Making a bootstrap see the offset charge of a loop of three Josephson junctions

Superconducting islands 1 and 2 and the ground, 0, are joined by the junctions 1–0, 1–2 (area 2, flux phase π) and 2–0 (area 0.5). A junction of the default area, 1, has capacitance C and Josephson energy 1, in units of e²/2C. H = 4(n − g)ᵀc⁻¹(n − g) + V, where c is the capacitance matrix in units of C, nⱼ = −i ∂/∂φⱼ counts Cooper pairs, with no cut-off, the offset charges are g = (0.1, 0.5), and
  V = −cos φ₁ − 0.5 cos φ₂ + 2 cos(φ₁ − φ₂).
Bound the ground energy E₀.

Bounds, including those on the charging energy, ε and the shift, are rounded outwards (lower ones down, upper ones up). Gaps and percentages come from the printed numbers.

Here c = [3, −2; −2, 2.5], so the charging energy at g = 0 is (20n₁² + 32n₁n₂ + 24n₂²)/7. With the offsets it is (100n₁² + 160n₁n₂ + 120n₂² − 100n₁ − 136n₂ + 39)/35. With uⱼ = exp(iφⱼ), n − g has the same commutators as n, so squares alone can't prove more than the ground energy at g = 0. But charges are integers, which makes each of these products P nonnegative:
  n₁(n₁ − 1), n₂(n₂ − 1), (n₁ + n₂)(n₁ + n₂ − 1), (n₁ − n₂)(n₁ − n₂ + 1)

Subtracting
  0.4n₂(n₂ − 1) + 1.8(n₁ + n₂)(n₁ + n₂ − 1)
leaves the charging energy (37n₁² + 34n₁n₂ + 43n₂² − 37n₁ − 59n₂ + 39)/35, which is at least 0.4919 for all real n. Its offset can only raise the energy, so E₀ ≥ 0.4919 + min ε, where ε is the local energy of any exp F under (37n₁² + 34n₁n₂ + 43n₂²)/35 + V. Take
  F = 0.4 cos φ₁ + 0.1 cos φ₂ − 0.7 cos(φ₁ − φ₂)
  ∂₁F = −0.4 sin φ₁ + 0.7 sin(φ₁ − φ₂)
  ∂₂F = −0.1 sin φ₂ − 0.7 sin(φ₁ − φ₂)
  ε = (−2889 − 3676 cos φ₁ − 1520 cos φ₂ + 592 cos 2φ₁ + 136 cos(φ₁ + φ₂) + 7424 cos(φ₁ − φ₂) + 43 cos 2φ₂ − 1120 cos(2φ₁ − φ₂) − 364 cos(φ₁ − 2φ₂) + 2254 cos(2φ₁ − 2φ₂))/7000
A sum of squares proves ε ≥ −1.37, so E₀ ≥ −0.8781. With more harmonics,
  F = 0.56 cos φ₁ + 0.07 cos φ₂ − 0.02 cos 2φ₁ − 0.9 cos(φ₁ − φ₂) + 0.02 cos(2φ₁ − φ₂) − 0.04 cos(2φ₁ − 2φ₂)
  ε = (−494767 − 212504 cos φ₁ − 85176 cos φ₂ + 56580 cos 2φ₁ − 1072 cos(φ₁ + φ₂) + 479664 cos(φ₁ − φ₂) + 827 cos 2φ₂ − 16576 cos 3φ₁ − 952 cos(2φ₁ + φ₂) − 148536 cos(2φ₁ − φ₂) − 14840 cos(φ₁ − 2φ₂) + 592 cos 4φ₁ + 27168 cos(3φ₁ − φ₂) + 225652 cos(2φ₁ − 2φ₂) − 912 cos(4φ₁ − φ₂) − 41680 cos(3φ₁ − 2φ₂) − 2912 cos(2φ₁ − 3φ₂) + 1772 cos(4φ₁ − 2φ₂) + 66240 cos(3φ₁ − 3φ₂) − 2112 cos(4φ₁ − 3φ₂) + 2944 cos(4φ₁ − 4φ₂))/700000
Now ε ≥ −1.24, so E₀ ≥ −0.7481. On the charge states (−1, 1), (−1, 2), (0, 0), (0, 1), (1, 0),
  H = [1.8, −0.25, 1, −0.5, 0; −0.25, 127/35, 0, 1, 0; 1, 0, 39/35, −0.25, −0.5; −0.5, 1, −0.25, 23/35, 1; 0, 0, −0.5, 1, 39/35],
and the vector (0.34, −0.23, −0.3, 1, −0.75) gives E₀ ≤ −0.41.

Level L imposes ⟨O†O⟩ ≥ 0 on products of up to L of V's exponentials, or up to L − 1 and one charge, and ⟨O†PO⟩ ≥ 0 on products of up to L − 1. The duals are checked exactly. The gap is the distance to the best upper bound, relative to the shift E₀(g) − E₀(0) ≈ 0.391.

L | free moments | lower bound without P | with P | gap | seconds
1 | 20 | −1.14 | −0.84 | 0.81 | 0.03
2 | 98 | −0.9342 | −0.5388 | 0.036 | 0.3
3 | 248 | −0.9189 | −0.5261 | 0.0038 | 8

A trial state with all |nⱼ| ≤ 15 gives E₀ ≤ −0.5246. At g = 0, the last bound without P and a similar trial state put E₀(0) in [−0.9189, −0.9161], so the shift lies in [0.3900, 0.3943]. At level 2 the heaviest term with P is about 1.5 O†PO, with P = (n₁ + n₂)(n₁ + n₂ − 1) and O ≈ 1 − 0.1u₁ − 0.1u₁u₂⁻¹ − 0.1u₁⁻¹u₂, rounded to tenths and without any smaller terms.

kept at level 2 (selected cases) | lower bound | part of the full gain
no P | −0.9342 | 0%
only ⟨P⟩ ≥ 0 | −0.6502 | 71.8%
only single islands' P | −0.8807 | 13.5%
only P = n₁(n₁ − 1) | −0.9338 | 0.1%
only P = n₂(n₂ − 1) | −0.8807 | 13.5%
only P = (n₁ + n₂)(n₁ + n₂ − 1) | −0.5881 | 87.5%
everything | −0.5388 | 100%

The last optimum without P has ⟨n⟩ = g, and its least ⟨P⟩ is ⟨(n₁ + n₂)(n₁ + n₂ − 1)⟩ = −0.21, which no integer charge allows.

As the first offset varies:

g₁ | E₀, from level 2 and a trial state
0 | [−0.460, −0.440]
0.2 | [−0.676, −0.662]
0.3 | [−0.787, −0.775]
0.4 | [−0.8559, −0.8465]